Inner projections for two particles on a 3-sphere, with van der Waals repulsion

Two spin-½ fermions on the surface of a 3-sphere in ℝ⁴ have H = −½(∇₁² + ∇₂²) + V, with V = 50/r⁶ along the chord r, for unit radius. E is the second level of symmetry ³D°, whose states are functions of r times (x₁y₂ − x₂y₁)(z₁ + z₂) + (x₁z₂ − x₂z₁)(y₁ + y₂).

Bounds are rounded outwards (lower ones down, upper ones up). Gaps come from the printed numbers.

Write the state as f(r) times the free state with orbital momenta 1 and 2. On f, H = 11/2 + K + V, and means ⟨…⟩ have the weight r⁴(4 − r²)^(5/2) on [0, 2]. Here Krᵏ = ¼k(k + 10) rᵏ − k(k + 3) rᵏ⁻², so Kr = −4/r + (11/4)r, Kr² = −10 + 6r², Kr³ = −18r + (39/4)r³ and Kr⁴ = −28r² + 14r⁴. Its levels are 0, 6, 14, 24, 36, … ⟨Krᵏ⟩ = 0 and ⟨r⟩ = μ = (8192/2079)/π ≈ 1.254254 give ⟨r⁻¹⟩ = (11/16)μ, ⟨r²⟩ = 5/3, ⟨r³⟩ = (24/13)μ, ⟨r⁴⟩ = 10/3, ⟨r⁵⟩ = (256/65)μ, ⟨r⁶⟩ = 15/2, ⟨r⁷⟩ = (2048/221)μ, ⟨r⁸⟩ = 55/3, ⟨r⁹⟩ = (98304/4199)μ, ⟨r¹⁰⟩ = 143/3, ⟨r¹¹⟩ = (262144/4199)μ, ⟨r¹²⟩ = 130, ⟨r¹³⟩ = (16777216/96577)μ and ⟨r¹⁴⟩ = 1105/3.

Schwarz's inequality gives V ≥ |g⟩⟨g|/⟨g²/V⟩ for any g. Choosing g = (K − ε)f makes this weaker repulsion solvable: it lifts as many of K's levels above ε as the quadratic form G = ⟨fg⟩ + ⟨g²/V⟩ has negative directions. Try f = 1 − (3/5)r², with Kf = 6 − (18/5)r² and 1/V = r⁶/50:
⟨f²⟩ = ⟨1 − (6/5)r² + (9/25)r⁴⟩ = 1 − 2 + 6/5 = 1/5
⟨r⁶f²⟩ = ⟨r⁶ − (6/5)r⁸ + (9/25)r¹⁰⟩ = 15/2 − 22 + 429/25 = 133/50.
So G = (133/2500)(ε − 6)² − (1/5)(ε − 6), negative from 6.000 to 9.759. Hence E − 11/2 ≥ 9.759.

At ε = 18.481, two of three levels must be lifted:
f = 1 − 0.47924r − 0.46553r² + 0.057077r³ + 0.10488r⁴
g ≈ 1.91696/r − 13.8257 + 6.51154r + 2.87364r² − 0.498339r³ − 0.469967r⁴ (used unrounded)
⟨fg⟩ ≈ −0.4758
⟨g²/V⟩ ≈ 0.1490;
f = 1 − 6.1914r + 12.923r² − 10.903r³ + 3.1095r⁴
g = 24.7656/r − 147.711 + 293.6509134r − 248.357963r² + 95.194093r³ − 13.9336695r⁴
⟨fg⟩ ≈ −0.404011
⟨g²/V⟩ ≈ 0.403920.
G ≈ [[−0.3268, 4.35×10⁻⁵], [4.35×10⁻⁵, −0.000091]] is negative definite, so E − 11/2 ≥ 18.481. Bazley's projection on 2, 3, 4, 8 and 16 of K's eigenfunctions gives 14.000, 16.768, 18.463, 18.5688 and 18.5698779.

Building f from the first n of 1, r, r², …, with Rayleigh–Ritz in r, r², r³, …, encloses E − 11/2. Gaps are relative to V's shift of this level, about 12.6.
n | lower | upper | gap | time
3 | 13.99 | 63.91 | 396% | 20 ms
4 | 16.73 | 23.91 | 57% | 20 ms
6 | 18.53 | 18.67 | 1.1% | 30 ms
8 | 18.567 | 18.581 | 0.11% | 40 ms
12 | 18.56984 | 18.57001 | 0.0013% | 80 ms
16 | 18.5698791 | 18.5698840 | 3.9×10⁻⁵% | 0.13 s
24 | 18.5698809357 | 18.5698809426 | 5.5×10⁻⁸% | 0.27 s
So 24.0698809357 ≤ E ≤ 24.0698809426.